Building a superpotential for a power-law potential in four dimensions, one function at a time

In the continuum in four dimensions, H = −∇² + V(r) (ħ = 1, mass ½), with V(r) = r^(3/4). Bound the lowest level E with ℓ = 0 and with ℓ = 2 by factorizing H. Errors are relative to the kinetic energy.

Bounds are rounded outwards (lower ones down, upper ones up). Errors come from the printed numbers, unless stated otherwise.

For ℓ = 0 and any φ(r), let A = d/dr − 3/(2r) + φ. On reduced radial functions H = A†A + L, where L = V + φ′ + 3φ/r − φ², so E ≥ inf L (Barta), as A†A ≥ 0. If the solution of Au = 0 has a finite norm and energy, it gives the upper bound ⟨L⟩. Maximizing inf L is a convex problem. Of 28 candidate terms, each step adds the one that does best and can be rounded and proved in interval arithmetic, with near ties going to the shorter formula. A few of the others, picked by rank, are compared with it, using unrounded and uncertified optima. The tables give each step's bounds, L at a few radii, and the time to round and prove the lower bound. Errors are measured from the middle of the node count's interval.

1. Alone, r e^(−0.2r) leaves an error of 13%. Using r^(3/8) instead would make it 1.3 times as large, and using r/√(1 + r²) instead would make it 2.1 times as large. With φ = 0.604r e^(−0.2r), L = r^(3/4) + 2.416e^(−0.2r) − 0.1208r e^(−0.2r) − 0.364816r²e^(−0.4r) ≥ 2.416, tightest at r ≈ 0 and 2.9.
2. Adding r e^(−4r²) removes 49% of the error. That gain would be 99% as large with e^(−2r), 96% with r^(3/8) and 76% with r/√(0.25 + r²). With φ = 0.54r e^(−0.2r) + 0.1r e^(−4r²), L = r^(3/4) + 2.16e^(−0.2r) − 0.108r e^(−0.2r) − 0.2916r²e^(−0.4r) + 0.4e^(−4r²) − 0.8r²e^(−4r²) − 0.108r²e^(−r(0.2 + 4r)) − 0.01r²e^(−8r²) ≥ 2.459, tightest at r ≈ 0.75 and 2.2.
3. Adding r/√(100 + r²) removes 40% of the error. That gain would be 96% as large with r e^(−0.1r), under 1% with e^(−r) and under 1% with a constant. With φ = 0.46r e^(−0.2r) + 0.09r e^(−4r²) + 0.71r/√(100 + r²), φ′ = 0.092(5 − r)e^(−0.2r) + 0.09(1 − 8r²)e^(−4r²) + 71/(100 + r²)^(3/2) and L ≥ 2.477, tightest at r ≈ 0.68 and 2.7.
4. Adding r e^(−r) removes 94% of the error. That gain would be 99% as large with r/√(1 + r²). With φ = 0.252r e^(−0.2r) + 0.03r e^(−4r²) + 1.8937r/√(100 + r²) + 0.158r e^(−r), φ′ = 0.0504(5 − r)e^(−0.2r) + 0.03(1 − 8r²)e^(−4r²) + 189.37/(100 + r²)^(3/2) + 0.158(1 − r)e^(−r) and L ≥ 2.5023, tightest at r ≈ 0.94, 1.6 and 3.2.
5. Adding r e^(−0.01r²) removes 57% of the error. That gain would be 93% as large with r/(100 + r²). With φ = 0.29r e^(−0.2r) + 0.032r e^(−4r²) + 2.8r/√(100 + r²) + 0.1408r e^(−r) − 0.11617r e^(−0.01r²), φ′ = 0.058(5 − r)e^(−0.2r) + 0.032(1 − 8r²)e^(−4r²) + 280/(100 + r²)^(3/2) + 0.1408(1 − r)e^(−r) + 0.0023234(r² − 50)e^(−0.01r²) and L ≥ 2.50315, tightest at r ≈ 0.88, 1.9 and 3.6.

A validated node count gives 2.50380271 < E < 2.50380272, with a kinetic energy near 0.683.
step | lower | error | upper | error | L(0.5) | L(1.4) | L(2.2) | L(3.2) | L(5) | time
1 | 2.416 | 13% | u ∉ L² | – | 2.651 | 2.577 | 2.459 | 2.424 | 2.776 | 9 ms
2 | 2.459 | 6.6% | u ∉ L² | – | 2.505 | 2.478 | 2.459 | 2.519 | 2.953 | 30 ms
3 | 2.477 | 3.9% | 2.5054 | 0.23% | 2.500 | 2.517 | 2.488 | 2.487 | 2.739 | 50 ms
4 | 2.5023 | 0.22% | 2.503823 | 0.0030% | 2.5288 | 2.5025 | 2.5030 | 2.5024 | 2.5332 | 90 ms
5 | 2.50315 | 0.096% | 2.5038039 | 0.00017% | 2.5269 | 2.50388 | 2.50326 | 2.50325 | 2.50758 | 0.1 s

Refitting without one term multiplies the final unrounded error by 13 (r e^(−0.2r)), 5.6 (r e^(−4r²)), 5.9 (r/√(100 + r²)), 32 (r e^(−r)) and 2.2 (r e^(−0.01r²)).

For ℓ = 2, L = V + φ′ + 7φ/r − φ².

1. Alone, r^(3/8) leaves an error of 7.9%. Using r e^(−0.2r) instead would make it 1.4 times as large, and using r/√(4 + r²) instead would make it 1.5 times as large. With φ = 0.6r^(3/8), L = 4.425/r^(5/8) + 0.64r^(3/4) ≥ 3.659, tightest at r ≈ 3.6. Here u = r^(7/2) exp(−24r^(11/8)/55).
2. Adding r/√(100 + r²) removes 95% of the error. That gain would be 99% as large with r/(4 + r²). With φ = 0.264r^(3/8) + 1.598r/√(100 + r²), L = 1.947/r^(5/8) + 0.930304r^(3/4) + 12.784/√(100 + r²) − 0.843744r^(11/8)/√(100 + r²) − 2.553604r²/(100 + r²) − 1.598r²/(100 + r²)^(3/2) ≥ 3.7353, tightest at r ≈ 3.1. Here u = r^(7/2) exp(−0.192r^(11/8) − 1.598√(100 + r²)).
3. Adding r/√(4 + r²) removes 79% of the error. That gain would be 96% as large with r/(1 + r²). With φ = 0.06r^(3/8) + 1.85r/√(100 + r²) + 0.2752r/√(4 + r²), φ′ = 0.0225/r^(5/8) + 185/(100 + r²)^(3/2) + 1.1008/(4 + r²)^(3/2) and L ≥ 3.73839, tightest at r ≈ 2.7 and 4.6.

A validated node count gives 3.7392079 < E < 3.7392080, with a kinetic energy near 1.02.
step | lower | error | upper | error | L(2) | L(2.7) | L(3.8) | L(4.9) | L(7) | time
1 | 3.659 | 7.9% | 3.7474 | 0.80% | 3.946 | 3.727 | 3.663 | 3.747 | 4.066 | 7 ms
2 | 3.7353 | 0.38% | 3.739266 | 0.0057% | 3.7618 | 3.7371 | 3.7368 | 3.7370 | 3.7413 | 30 ms
3 | 3.73839 | 0.080% | 3.739219 | 0.0011% | 3.73923 | 3.73840 | 3.73863 | 3.73859 | 3.7623 | 50 ms

At step 3 the dual optimum (uncertified), the lowest-energy distribution that these terms can't rule out, puts probabilities 0.003, 0.404 and 0.593 at r ≈ 1.01, 2.63 and 4.66. Its ⟨r⟩ ≈ 3.83 and ⟨V⟩ ≈ 2.72 compare with the true 3.83 and 2.72.

These factorizations alone put the excitation energy between 1.2345 and 1.2361.